Testing eight moments of two qubits

X, Y, Z are Pauli matrices. Does any state have these means?
  (a) ⟨X₁⟩ = 0.6, ⟨X₂⟩ = 0.6, ⟨Z₁⟩ = 0.2, ⟨Z₂⟩ = 0, ⟨X₁X₂⟩ = 1, ⟨X₁Z₂⟩ = 0, ⟨Y₁Y₂⟩ = 0.8, ⟨Z₁Z₂⟩ = −0.8
  (b) ⟨X₁⟩ = −0.8, ⟨X₂⟩ = −0.8, ⟨Z₁⟩ = −0.2, ⟨Z₂⟩ = 0, ⟨X₁X₂⟩ = 1, ⟨X₁Z₂⟩ = 0.2, ⟨Y₁Y₂⟩ = −0.6, ⟨Z₁Z₂⟩ = 0.6
  (c) ⟨X₁⟩ = −0.7, ⟨X₂⟩ = −0.6, ⟨Z₁⟩ = 0, ⟨Z₂⟩ = 0.1, ⟨X₁X₂⟩ = 1, ⟨X₁Z₂⟩ = 0, ⟨Y₁Y₂⟩ = −0.8, ⟨Z₁Z₂⟩ = 0.8
  (d) ⟨X₁⟩ = 0, ⟨X₂⟩ = 0.1, ⟨Z₁⟩ = 0, ⟨Z₂⟩ = −0.3, ⟨X₁X₂⟩ = −0.6, ⟨X₁Z₂⟩ = 1, ⟨Y₁Y₂⟩ = 0.9, ⟨Z₁Z₂⟩ = 0.6

(a) For A = x₁ + x₂·X₂ + x₃·X₁X₂ + x₄·iX₁Y₂ + x₅·Y₁Y₂ with real x, every state has ⟨A†A⟩ = xᵀMx ≥ 0. Here Mᵢⱼ is the real part of ⟨Oᵢ†Oⱼ⟩, for the operators O in A:
  M₁₁ = 1; M₁₂ = ⟨X₂⟩; M₁₃ = ⟨X₁X₂⟩; M₁₄ = 0; M₁₅ = ⟨Y₁Y₂⟩
  M₂₂ = 1; M₂₃ = ⟨X₁⟩; M₂₄ = −⟨X₁Z₂⟩; M₂₅ = 0
  M₃₃ = 1; M₃₄ = −⟨Z₂⟩; M₃₅ = −⟨Z₁Z₂⟩
  M₄₄ = 1; M₄₅ = ⟨Z₁⟩
  M₅₅ = 1
With the given numbers, M = [[1, 0.6, 1, 0, 0.8], [0.6, 1, 0.6, 0, 0], [1, 0.6, 1, 0, 0.8], [0, 0, 0, 1, 0.2], [0.8, 0, 0.8, 0.2, 1]]. No principal 2 × 2 minor is negative. Completing squares,
  5xᵀMx = (1/5)(5x₄ + x₅)² + (1/5)(3x₁ + 5x₂ + 3x₃)² + (1/5)(4x₁ + 4x₃ + 5x₅)² − (1/5)x₅².

The squared forms are independent, so a negative coefficient makes xᵀMx negative for some x, and no state has these means. For example, A = 3 − 4X₂ + 3X₁X₂ + iX₁Y₂ − 5Y₁Y₂ demands 60 − 24⟨X₂⟩ + 18⟨X₁X₂⟩ − 30⟨Y₁Y₂⟩ − 24⟨X₁⟩ + 8⟨X₁Z₂⟩ − 6⟨Z₂⟩ + 30⟨Z₁Z₂⟩ − 10⟨Z₁⟩ ≥ 0, but 60 − 24·0.6 + 18 − 30·0.8 − 24·0.6 + 30·(−0.8) − 10·0.2 = −0.8.

(b) With the given numbers, M = [[1, −0.8, 1, 0, −0.6], [−0.8, 1, −0.8, −0.2, 0], [1, −0.8, 1, 0, −0.6], [0, −0.2, 0, 1, −0.2], [−0.6, 0, −0.6, −0.2, 1]]. Completing squares,
  5xᵀMx = (1/5)(−x₂ + 5x₄ − x₅)² + (1/5)(5x₁ − 4x₂ + 5x₃ − 3x₅)² + (1/40)(8x₂ − 13x₅)² − (49/40)x₅².

No state has these means: A = 2 + 3X₂ + 2X₁X₂ + iX₁Y₂ + 2Y₁Y₂ demands 22 + 12⟨X₂⟩ + 8⟨X₁X₂⟩ + 8⟨Y₁Y₂⟩ + 12⟨X₁⟩ − 6⟨X₁Z₂⟩ − 4⟨Z₂⟩ − 8⟨Z₁Z₂⟩ + 4⟨Z₁⟩ ≥ 0, but 22 + 12·(−0.8) + 8 + 8·(−0.6) + 12·(−0.8) − 6·0.2 − 8·0.6 + 4·(−0.2) = −0.8.

(c) With the given numbers, M = [[1, −0.6, 1, 0, −0.8], [−0.6, 1, −0.7, 0, 0], [1, −0.7, 1, −0.1, −0.8], [0, 0, −0.1, 1, 0], [−0.8, 0, −0.8, 0, 1]]. Completing squares,
  10xᵀMx = (1/10)(−x₃ + 10x₄)² + (2/5)(−4x₁ − 4x₃ + 5x₅)² + (2/5)(3x₁ − 5x₂ + 3x₃)² − (1/10)(10x₂ + x₃)² + 10x₂².

No state has these means: A = 2X₂ + 3X₁X₂ + 2Y₁Y₂ demands 17 + 12⟨X₁⟩ − 12⟨Z₁Z₂⟩ ≥ 0, but 17 + 12·(−0.7) − 12·0.8 = −1.

(d) With the given numbers, M = [[1, 0.1, −0.6, 0, 0.9], [0.1, 1, 0, −1, 0], [−0.6, 0, 1, 0.3, −0.6], [0, −1, 0.3, 1, 0], [0.9, 0, −0.6, 0, 1]]. Completing squares,
  10xᵀMx = (1/10)(x₁ + 10x₂ − 10x₄)² + (1/10)(9x₁ − 6x₃ + 10x₅)² + (1/45)(9x₁ − 3x₃ + 5x₄)² + (1/1395)(93x₃ + 50x₄)² − (655/279)x₄².

No state has these means: A = 1 − 2X₂ + X₁X₂ − 2iX₁Y₂ demands 10 − 4⟨X₂⟩ + 2⟨X₁X₂⟩ − 4⟨X₁⟩ − 8⟨X₁Z₂⟩ + 4⟨Z₂⟩ ≥ 0, but 10 − 4·0.1 + 2·(−0.6) − 8 + 4·(−0.3) = −0.8.